HeH²⁺ in a hard spheroid

Let r₁ and r₂ be the distances from z = −1 and z = 1 on the axis. An electron is kept to r₁ + r₂ < 4, with ψ = 0 on the boundary and H = −½∇² − 1/r₁ − 2/r₂, in atomic units. Enclose E, the lowest level with L_z = 1, in the 3D continuum.

Bounds are rounded outwards (lower ones down, upper ones up), as are the least and greatest ratios before they are added. Gaps come from the printed numbers.

Removing the wall and merging the charges gives E ≥ −9/8.

With ξ, η = (r₁ ± r₂)/2 and ψ = (x + iy) f(ξ)g(η), 2r₁r₂(H − ε)ψ/ψ = α(ξ) + β(η), where
  αf = (1 − ξ²)f″ − 4ξf′ − (2εξ² + 6ξ)f,
  βg = (η² − 1)g″ + 4ηg′ + (2εη² − 2η)g.
For positive f and g that vanish at the wall, min α + min β ≥ 0 proves E ≥ ε, and max α + max β ≤ 0 proves E ≤ ε, since (H − ε)ψ/ψ then has one sign (Barta). Put ξ = 1 + t in f and η = 1 − 2t in g, with derivatives in t from now on. When a quotient's numerator and denominator are expanded in t^j(1 − t)^(n − j), it is a weighted mean of the ratios of their coefficients.

At ε = 0.71:
  αf = −(2t + t²)f″ − (4 + 4t)f′ − (7.42 + 8.84t + 1.42t²)f, and a finite α needs f″(1) = −(8/3)f′(1),
  f = (1 − t)(88 − 76t + 17t² + 2t³ − t⁴) = 88 − 164t + 93t² − 15t³ − 3t⁴ + t⁵,
  α = (3.04 − 18t + 46.74t² − 41.2t³ + 5.6t⁴ + 6t⁵ + 1.42t⁶)/(88 − 76t + 17t² + 2t³ − t⁴),
  with ratios 3.04/88 ≈ 0.035, 0.24/452 ≈ 0.001, 2.34/957 ≈ 0.002, 26.56/1070 ≈ 0.025, 28.04/667 ≈ 0.042, 8.8/220 ≈ 0.040, 3.6/30 ≈ 0.120.
  βg = −(t − t²)g″ − (2 − 4t)g′ − (0.58 + 1.68t − 5.68t²)g,
  g = 15 − 5t − 7t² + 3t³,
  β = (1.3 − 0.3t − 8.34t² + 35.62t³ − 44.8t⁴ + 17.04t⁵)/(15 − 5t − 7t² + 3t³),
  with ratios 1.3/15 ≈ 0.087, 6.2/70 ≈ 0.089, 3.46/123 ≈ 0.028, 21.8/102 ≈ 0.214, 6.72/40 ≈ 0.168, 0.52/6 ≈ 0.087.
Since 0.00 + 0.02 > 0, E ≥ 0.71.

At ε = 0.79:
  αf = −(2t + t²)f″ − (4 + 4t)f′ − (7.58 + 9.16t + 1.58t²)f,
  f = (1 − t)(52 − 43t + 7t² + 3t³ − t⁴) = 52 − 95t + 50t² − 4t³ − 4t⁴ + t⁵,
  α = (−14.16 + 9.62t + 14.66t² − 30.92t³ + 9.04t⁴ + 4.42t⁵ + 1.58t⁶)/(52 − 43t + 7t² + 3t³ − t⁴),
  with ratios −14.16/52 ≈ −0.272, −75.34/269 ≈ −0.280, −149.64/572 ≈ −0.262, −159.28/641 ≈ −0.248, −111.96/400 ≈ −0.280, −48.48/132 ≈ −0.367, −5.76/18 ≈ −0.320.
  βg = −(t − t²)g″ − (2 − 4t)g′ − (0.42 + 2.32t − 6.32t²)g,
  g = 13 − 4t − 7t² + 3t³,
  β = (2.54 − 2.48t − 11.62t² + 43.7t³ − 51.2t⁴ + 18.96t⁵)/(13 − 4t − 7t² + 3t³),
  with ratios 2.54/13 ≈ 0.195, 10.22/61 ≈ 0.168, 3.86/107 ≈ 0.036, 19.36/88 ≈ 0.220, 4.12/34 ≈ 0.121, −0.1/5 ≈ −0.020.
Since −0.24 + 0.22 < 0, E ≤ 0.79.

Polynomials fitted to flatten α and β do better, and are checked exactly. Numerical solutions guide the fits and each ε. The ranges are taken at ε ≈ E, and gaps are relative to the rise 1.87 above the free level for charge 3.
degree | range of α | range of β | lower | upper | relative gap | seconds
2 | 11 | 0.45 | −0.3 | 4.1 | 2.4 | 0.2
3 | 0.20 | 0.0092 | 0.698 | 0.782 | 0.045 | 0.2
4 | 0.13 | 0.0084 | 0.730 | 0.779 | 0.026 | 0.2
6 | 6.9e-4 | 7.4e-5 | 0.74799 | 0.74824 | 1.3e-4 | 0.1
8 | 9.3e-6 | 3.7e-7 | 0.7481118 | 0.7481150 | 1.7e-6 | 0.1
11 | 1.4e-8 | 4.8e-11 | 0.7481133740 | 0.7481133786 | 2.5e-9 | 0.2
α and β approach the separation constants −0.1203 and 0.1203 (uncertified).

Scaling the wall and both foci together:
focus's z | lower | upper
0.7 | 3.07422 | 3.07423
0.9 | 1.23931 | 1.23932
1 | 0.74811 | 0.74812
1.4 | −0.15899 | −0.15898